The valence s population of C in HCBr from energy bounds alone

HCBr lies in the yz plane, with z pointing from C to Br and H on the +y side. It has C–H = 1.12 Å, C–Br = 1.87 Å and ∠HCBr = 101°. Ĥ is the Coulomb Hamiltonian of 12 electrons (30 more are frozen) in 9 orbitals: 12a′² 13a′² 14a′² 15a′² 5a″² 16a′² of Hartree–Fock (RHF) in cc-pVDZ, and the 3 virtual combinations closest to the STO-3G space. Its rounded integrals define a finite-basis problem, not the continuum one. Energies are in mEh, with totals counted from E(RHF) = −2610.707 Eh. The Fock levels are 12a′ −1087 (72% on Br), 13a′ −833 (46% on C), 14a′ −566 (43% on C), 15a′ −473 (64% on Br), 5a″ −457 (91% on Br), 16a′ −376 (49% on Br), 6a″ 127 (91% on C), 17a′ 304 (59% on C) and 18a′ 561 (53% on H). Percentages are uncertified weights of orbitals on atoms and, below, of vectors in excitations i → a of the RHF determinant (only the largest are listed).

ψ is the lowest of 1316 ¹A′ states (in Cs), and A is the valence s population of C, the number of electrons in that atomic orbital. Operators are projected on these states. Atomic orbitals are the valence STO-3G functions, projected on the active orbitals and Löwdin-orthogonalized. Enclose ⟨A⟩ in ψ from the concavity of the lowest energy of Ĥ + λA, using a sharp floor under the second level and these trial states, found anew at each λ in fixed orbitals: configuration interaction truncated by excitation rank. Bounds are rounded outwards. Widths are taken from the printed bounds; other table entries, intermediate steps and diagnostics use unrounded values.

As exceptions, the worked example's bounds on ⟨A⟩, its δ, each λ* and ratios quoted in the text come from the printed numbers. The Ritz bound U is rounded up, and Temple's L down.

Shell by shell, RHF gives 2×0.1877 (12a′) + 2×0.3947 (13a′) + 2×0.0404 (14a′) + 2×0.0805 (15a′) + 2×0.1195 (16a′) ≈ 1.646. A's spectrum lies between A₋ = 0 and A₊ = 2. With ψ as a trial state, the lowest ¹A′ level of Ĥ + λ(A − 1.65) obeys E₀(λ) ≤ E₀(0) + λ(⟨A⟩ − 1.65). So ⟨A⟩ is enclosed by a Ritz bound U ≥ E₀(0) and Temple's L = E − σ²/(β − E) ≤ E₀(±λ), where E and σ are a trial state's mean energy and spread. β is the second level (at λ = 0, 73% 5a″ → 6a″) rounded down, and is proved by an untimed Cholesky factorization after lifting the lowest state. λ is in mEh.

CISDT (396 functions) has U = −65.3. At λ = 200, L = −86.74 − 77.222²/(104 + 86.74) ≈ −118.1, so ⟨A⟩ ≥ 1.65 + (−118.1 + 65.3)/200 ≈ 1.38. At λ = −200, L = −76.45 − 67.443²/(176 + 76.45) ≈ −94.5, so ⟨A⟩ ≤ 1.65 + (−65.3 + 94.5)/200 ≈ 1.80.
λ | E | σ | β | L | ⟨A⟩
−1000 | −248.8 | 71.4 | −7 | −269.9 | ≤ 1.86
−500 | −125.8 | 66.4 | 121 | −143.7 | ≤ 1.81
−200 | −76.5 | 67.4 | 176 | −94.5 | ≤ 1.80
−100 | −67.9 | 68.6 | 186 | −86.4 | ≤ 1.87
−50 | −65.7 | 69.4 | 190 | −84.6 | ≤ 2.04
0 | −65.3 | 70.3 | 191 | −84.6 | –
50 | −66.9 | 71.5 | 186 | −87.1 | ≥ 1.21
100 | −70.7 | 72.9 | 166 | −93.2 | ≥ 1.37
200 | −86.7 | 77.2 | 104 | −118.1 | ≥ 1.38
500 | −231.3 | 129 | −159 | −461.4 | ≥ 0.85
1000 | −867.3 | 212 | −720 | −1171.8 | ≥ 0.54

Summed over excited states, the uncertified curvature −E₀″(0) is χ = 2×0.132²/338 (75% 16a′ → 17a′) + 2×0.149²/595 (56% 16a′ → 18a′) + 2×0.160²/686 (32% 14a′² → 6a″²) + 2×0.159²/1024 (27% 13a′ → 18a′) + … ≈ 0.000806. If the uncertainty δ = U − L(0) = 19.3 and χ stayed constant, ±λ would give a width of 2δ/λ + χλ, which is least, 0.35, at λ* = √(38.6/0.000806) ≈ 220. Of the actual 0.42, rounding aside, about 54% comes from the errors of L, 40% from curvature and the rest from the error of U.

For each trial space, trying round λ in a range set by λ*, the excitation gap and A's spread, and with the width in units of 0.00855, the distance from RHF's 1.64556 to the uncertified true 1.63701:
trial | dimension | ms each | δ | λ* | best λ tried | lower | upper | width
RHF | 1 | <0.1 | 460 | 1100 | 200, −500 | A₋ | A₊ | 230
CISD | 106 | 1 | 34 | 290 | 200, −500 | 1.23 | 1.89 | 77
CISDT | 396 | 11 | 19 | 220 | ±200 | 1.38 | 1.80 | 49
CISDTQ | 891 | 96 | 1.0 | 50 | ±50 | 1.594 | 1.677 | 9.7
CISDTQ5 | 1216 | 240 | 0.17 | 21 | ±20 | 1.619 | 1.654 | 4.1

From CISDT to CISDTQ5, δ shrinks 110-fold and the width 12-fold. Of the uncertified shift, −0.0086, changes of occupation (chiefly 5a″ −0.026, 16a′ −0.031, 6a″ +0.067, 17a′ +0.040 and 18a′ +0.025) supply −0.0105. The other 0.0019 is off-diagonal, A_pq times the density matrix, with its largest terms from 12a′–13a′ (2×0.272×(−0.00923) ≈ −0.0050), 16a′–17a′ (2×0.0912×0.0254 ≈ 0.0046) and 16a′–18a′ (2×0.113×0.0197 ≈ 0.0045).

Varying C–Br, with new orbitals but λ kept near its best value above, CISDTQ5 gives:
C–Br | RHF value | β − U | δ | λ | lower | upper
1.60 Å | 1.5375 | 293 | 0.11 | ±20 | 1.520 | 1.549
1.87 Å | 1.6456 | 258 | 0.17 | ±20 | 1.619 | 1.654
2.20 Å | 1.7218 | 176 | 0.42 | ±50 | 1.676 | 1.729
2.50 Å | 1.756 | 125 | 0.86 | ±50 | 1.694 | 1.762
3.00 Å | 1.7792 | 73 | 2.5 | ±100 | 1.68 | 1.80

So ⟨A⟩ rises at each step up to 2.20 Å.